Stark shift of 3-ethylpyridine at 50 kV/cm

Treat 3-ethylpyridine (SMILES CCc1cccnc1), with the dihedral C(also bonded to H and N)–C–C–C near 95°, as a rigid rotor with principal axes a, b and c, ignoring nuclear spin and any torsion or inversion (whose tunnelling can average away a component of a real dipole). Its calculated dipole (B3LYP/def2-SVPD) is 1.63 D along the a axis, 1.91 D along the b axis and 0.26 D along the c axis. With no angular momentum about the field, a state is a function of the field's direction n = (x, y, z) in the frame (a, b, c). In GHz, with its rounded rotational constants, a coupling of 0.5034 per D·kV/cm and L = −i n×∇ on the unit sphere,

H = 4.65 L_x² + 1.47 L_y² + 1.22 L_z² − 41x − 48.1y − 6.5z.

Bound its lowest eigenvalue E, and how well 50 kV/cm orients the dipole. All claims are about this model, not about experiment.

Bounds, including derived ones and any figure marked "at least", are rounded outwards (lower ones down, upper ones up), and the field term's minimum is rounded down. Gaps and percentages come from the printed bounds.

The field term alone gives E ≥ −63.5363. To use the kinetic energy, take Barta's bound E ≥ min Hψ/ψ with ψ = exp(k·n). The linear part of this local energy is (2.69k_x − 41)x + (5.87k_y − 48.1)y + (6.12k_z − 6.5)z, and the rest is −4.65(n×k)_x² − 1.47(n×k)_y² − 1.22(n×k)_z². Cancelling the linear part, with k ≈ (15.2, 8.19, 1.06), proves E ≥ −659, worse than before. The better choice k = (2.2, 2.1, 0.28) has

Hψ/ψ ≈ −35.082x − 35.773y − 4.786z − 5.495x² + 11.273xy + 1.811xz − 6.269y² + 5.468yz − 27.621z².

Add 28.02(x² + y² + z² − 1), which is zero, and complete the squares:

22.52(x + 0.2502y + 0.0402z − 0.7788)² + 20.34(y + 0.1233z − 0.6636)² + 0.05315(z − 0.4526)² − 50.647.

Done in exact fractions, this gives E ≥ −50.65.

From above, k = (2.8, 2.7, 0.4) has |⟨n⟩| = coth 2|k| − 1/(2|k|) = 0.872131, with |k| = 3.91024, and energy (0.872131/3.91024)(1.345·2.8² + 2.935·2.7² + 3.06·0.4² − 41·2.8 − 48.1·2.7 − 6.5·0.4). Hence E ≤ −47.91.

For a convergent ladder, keep the spherical harmonics up to J, and within the rest replace the field term by its minimum, about −63.5363. That lowers H and leaves only shell J + 1 coupled; higher shells lie above 1.22(J + 2)(J + 3) − 63.5363. At J = 0 the coupled levels solve E = −41²/[3(−60.85 − E)] − 48.1²/[3(−57.67 − E)] − 6.5²/[3(−57.42 − E)], and the bound is the least of all these.

J | lower | Ritz (upper) | gap/|E| | time
0 | −77 | 0 | 160% | 4 ms
1 | −71 | −34 | 77% | 4 ms
2 | −63 | −44 | 39% | 4 ms
3 | −53.4 | −47.3 | 13% | 6 ms
4 | −48.60 | −48.03 | 1.2% | 6 ms
5 | −48.183 | −48.145 | 0.079% | 9 ms
6 | −48.1609 | −48.1585 | 0.0050% | 10 ms
7 | −48.15975 | −48.15963 | 0.00025% | 10 ms
8 | −48.159700 | −48.159694 | 1.2×10⁻⁵% | 20 ms

So the exponentials miss E by 5.2% from below and 0.52% from above, and the ladder passes them at J = 4 and J = 4. Second-order perturbation theory, −(41²/2.69 + 48.1²/5.87 + 6.5²/6.12)/3 = −342, is too low by at least 290. Harmonic libration about the field, with quanta 12.47 and 20.55, gives half their sum less 63.5363, or −47.03, too high by at least 1.1. Taken alone, the dipole along a gives [−31.187, −31.186], the dipole along b gives [−33.254, −33.253] and the dipole along c gives [−1.9077, −1.9076]; their sum is too low by at least 18.

E is concave in the field, and its slope against the relative field is −√(41² + 48.1² + 6.5²)⟨cos⟩, for the angle between dipole and field. At 49.5 and 50.5 kV/cm it is at least −47.60739 and −48.71244, against at most −48.15969 midway. So (−47.60739 + 48.15969)/0.01 ≤ √(41² + 48.1² + 6.5²)⟨cos⟩ ≤ (−48.15969 + 48.71244)/0.01, and for 3-ethylpyridine ⟨cos⟩ lies in [0.86926, 0.86998]. The last Ritz state has ⟨n⟩ = (0.618, 0.611, 0.081), uncertified, for a dipole along (0.645, 0.757, 0.102). The next eigenvalue of this H, 2.69 above E without a field, lies in [−35.39527, −35.39514] by the last row's matrices, which is 12.7644 to 12.7646 above it.

Gaps and ratios use the printed bounds unless stated. Intermediate decimals and uncertified values are each rounded from full precision, but the libration estimate uses the printed ones. The comparisons with E use the table's best bounds, which are tighter than the worked exponentials'.